Random pinning in a harmonic plane of coupled ladders: the zero-point energy

Atoms of mass 1 on the infinite plane of coupled ladders (a square lattice whose horizontal bonds are, column by column, rungs and links) have one displacement x each. A site has 2 leg bonds, 1 rung bond and 1 link bond. A bond costs ½K(x_i − x_j)², with K = 4 (leg), 12 (rung) and 1 (link), and each site has a tether 4x². Independently, with probability 2/3, each tether has its stiffness multiplied by 16.
Bound the quantum ground-state energy per atom, e, with ħ = 1.

Bounds and ranges, including those in percent, are rounded outwards (lower ends down, upper ends up). Gaps and other percentages come from the printed bounds.

Let ξ = 1 or 16 be the factor on a tether's stiffness, so that ξ_k = ⟨ξᵏ⟩ = 11, 171, 2731, 43691. With D the force-constant matrix in mass-weighted coordinates, e = ½ tr √D per atom. This is 2.612027 to 2.612028 if every ξ = 1, and 6.097170 to 6.097171 if every ξ = 16. It is jointly concave in the ξ's and, as a trace norm, jointly convex in their square roots. By Jensen's inequality, the uniform crystal with ξ = 11 gives e ≤ 5.211, and that with ξ = 9 = ⟨√ξ⟩² gives e ≥ 4.809. Raising one ξ lowers D^(−1/2), and with it the slope of e in any other, so e is also concave in the probability. Two pure domains thus give e ≥ 1/3 × 2.612027 + 2/3 × 6.097170 ≥ 4.935.

At most μ₀ = 1 mode per atom can have ω > 0. The moments μ_k = tr Dᵏ per atom are sums over closed walks on the atoms. Staying has the weight (21 + 8ξ)/m, and stepping along a bond −K/m. Using one tether j times brings a factor ξ_j:
μ₁ = 21 + 8ξ₁ = 109
μ₂ = 618 + 336ξ₁ + 64ξ₂ = 15258
μ₃ = 20412 + 14832ξ₁ + 4032ξ₂ + 512ξ₃ = 2271308
μ₄ = 713512 + 653184ξ₁ + 214656ξ₂ + 22656ξ₁² + 43008ξ₃ + 4096ξ₄ = 343759272

Now 2e sums ω over the modes, and μ_k sums ω²ᵏ. By Hölder's inequality, e ≤ ½√(μ₀μ₁) ≤ 5.2202 and e ≥ ½√(μ₁³/μ₂) ≥ 4.6063. Polynomials that are nonnegative for ω ≥ 0 and have no odd power beyond ω, summed over the modes, do better:
(ω − 5)²(ω − 12)²(ω² + 34ω + 349) = ω⁶ − 398ω⁴ + 76981ω² − 589560ω + 1256400 ≥ 0, so 1179120e ≤ 1256400μ₀ + 76981μ₁ − 398μ₂ + μ₃, or e ≤ 4.9579.
ω(ω − 7)²(ω − 12)²(445ω³ + 16910ω² + 228349ω + 1152312) = 445ω⁸ − 178826ω⁶ + 26171965ω⁴ − 2066949360ω² + 8130713472ω ≥ 0, so 16261426944e ≥ 2066949360μ₁ − 26171965μ₂ + 178826μ₃ − 445μ₄, or e ≥ 4.8680.

Such polynomials with n double roots need the moments up to μ_2n, and the best roots are Gauss nodes. The moments are exact, from an expansion in the fluctuations of ξ with the listed number of terms.
n | μ_2n/μ_(2n−1) | terms | e ≥ | e ≤ | gap/upper bound | seconds from n − 1 to n
2 | 151 | 22 | 4.888 | 4.955 | 1.4% | 0.002
3 | 153 | 70 | 4.9373 | 4.9484 | 0.22% | 0.003
4 | 155 | 210 | 4.9434 | 4.9467 | 0.067% | 0.005
5 | 156 | 610 | 4.94575 | 4.94652 | 0.016% | 0.007
6 | 157 | 1732 | 4.946245 | 4.946452 | 0.0042% | 0.02
8 | 159 | 13370 | 4.946431 | 4.946445 | 0.00028% | 0.1
9 | 160 | 36626 | 4.946441 | 4.946445 | 0.000081% | 0.3
In all, 4.946441 ≤ e ≤ 4.946445.

The random mixture lies 0.222% to 0.223% above two pure domains. At other probabilities, with n = 12:
probability | μ₁ | μ₂ | e ≥ | e ≤ | excess over domains
0.1 | 41 | 3154 | 2.965327 | 2.965329 | 0.161% to 0.162%
0.25 | 59 | 6358 | 3.493075 | 3.493076 | 0.280% to 0.281%
0.5 | 89 | 11698 | 4.367202 | 4.367203 | 0.289% to 0.290%
0.75 | 119 | 17038 | 5.235071 | 5.235072 | 0.175% to 0.176%
0.9 | 137 | 20242 | 5.752998 | 5.752999 | 0.075% to 0.076%